9 repelling beads joined by 14 springs

Classical beads a to i move in a plane. Each of the springs ab, ad, ae, bc, bi, cd, cg, ch, de, ef, eh, fg, fi, gh has the energy r²/2, and each of the 36 pairs of beads adds 1/r³, r being their distance. Springs can cross. Enclose the lowest energy E₀.

Bounds are rounded outwards (lower ones down, upper ones up), the best c down, and energies in other dimensions up. Unless stated otherwise, gaps come from the printed bounds.

For any w > 0, 1/r³ ≥ m(w) − wr²/2 with m = (5/2)(w/3)^(3/5), and equality at w = 3/r⁵. Giving each pair a weight w leaves Σ m(w) plus a quadratic form in the positions, with the matrix Ω = L − L(w), where L is the springs' graph Laplacian and L(w) that of the weights. So Ω ⪰ 0 proves E₀ ≥ Σ m(w).

Equal weights. The degrees are 3, 3, 4, 3, 4, 3, 3, 3, 2, and det(λ − L) = λ(λ⁴ − 13λ³ + 59λ² − 111λ + 73)(λ⁴ − 15λ³ + 79λ² − 169λ + 117). Its lowest nonzero root, 1.3236, must cover the eigenvalue 9w of L(w), so w = 0.147 (rounded down) and E₀ ≥ 14.73.

Paths. There are 14, 19, 3 pairs at graph distances D = 1, 2, 3. Try w = c/D⁵. By Cauchy–Schwarz a pair's r² is at most D times the sum of r² along a shortest path, so it loads each spring there by c/D⁴, shared equally among such paths. The loads, divided by c, are
bc ef: 1 + 4/16 + (11/12)/81 = 1.2613
bi fi: 1 + 3/16 + 1/81 = 1.1998
ab cd eh fg: 1 + 3/16 + (7/12)/81 = 1.1947
ae cg: 1 + 3/16 + (1/2)/81 = 1.1937
ch de: 1 + 2/16 + (1/3)/81 = 1.1291
ad gh: 1 + 1/16 + (7/12)/81 = 1.0697
Loads up to 1 keep Ω ⪰ 0, so c ≈ 0.7928. The unrounded c gives m ≈ 1.1251, 0.1406, 0.0417 and E₀ ≥ 18.54. Testing Ω directly allows c = 0.8799, for 19.74.

Free weights. E is convex in the Gram matrix of the beads, so its minimum in 8 dimensions is easy to find, and its unrounded distances give the best w, here rounded down.
pairs | D | r | w | m | r in 2D
ab fg | 1 | 1.346 | 0.678 | 1.0242 | 1.18–1.26
ad gh | 1 | 1.254 | 0.967 | 1.2674 | 1.14–1.19
ae cg | 1 | 1.338 | 0.698 | 1.0423 | 1.43–1.57
bc ef | 1 | 1.408 | 0.542 | 0.8955 | 1.38–2.20
bi fi | 1 | 1.338 | 0.698 | 1.0423 | 1.30–1.31
cd eh | 1 | 1.361 | 0.642 | 0.9913 | 1.18–1.79
ch de | 1 | 1.319 | 0.75 | 1.0882 | 1.09–1.44
ac eg | 2 | 1.873 | 0.13 | 0.3802 | 1.51–1.95
af bg | 2 | 2.138 | 0.0671 | 0.2557 | 2.48–2.57
ah dg | 2 | 2.342 | 0.0425 | 0.1944 | 2.63–3.00
ai gi | 2 | 2.107 | 0.0721 | 0.2669 | 2.48–2.54
bd fh | 2 | 1.859 | 0.135 | 0.3889 | 2.05–2.28
be cf | 2 | 1.954 | 0.105 | 0.3345 | 1.21–2.16
bf | 2 | 1.925 | 0.113 | 0.3496 | 1.68
bh df | 2 | 2.398 | 0.0378 | 0.1812 | 2.82–2.99
ce | 2 | 1.679 | 0.224 | 0.5270 | 1.05
ci ei | 2 | 2.221 | 0.0555 | 0.2282 | 1.98–3.01
dh | 2 | 1.731 | 0.192 | 0.4804 | 2.25
ag | 3 | 2.659 | 0.0225 | 0.1327 | 2.94
di hi | 3 | 2.779 | 0.0181 | 0.1165 | 3.23–3.44
Ω has the diagonal 0.323, 0.624, 0.854, 0.216, 0.854, 0.624, 0.323, 0.216, 0.313, and exact elimination finds only the positive pivots 0.323, 0.303, 0.445, 0.05, 0.02, 0.01, 0.005, 0.001. So E₀ ≥ 20.88. Weights of 14 digits (<0.01 s) give 20.90, and with the best of 150 descents in 2D,
20.90 ≤ E₀ ≤ 23.50.

Relative to the upper bound, the gap is 37% with equal weights, 21% with paths, 16% with the best c and 11% with free weights. The relaxed optimum spans 4 dimensions (numerically), with Σx² = 6.04, 5.59, 2.47, 0.237 along its principal axes. The trial has Σx² = 9.87, 8.01. Of the gap, from unrounded values, 6.0% is the quadratic form Ω, and the tangents lose 94.0%, led by the rows of bc (19.9%), ce (17.9%) and be (12.2%). The best energies found in 1D (47.47) and in 3D (20.91) obey the same bound.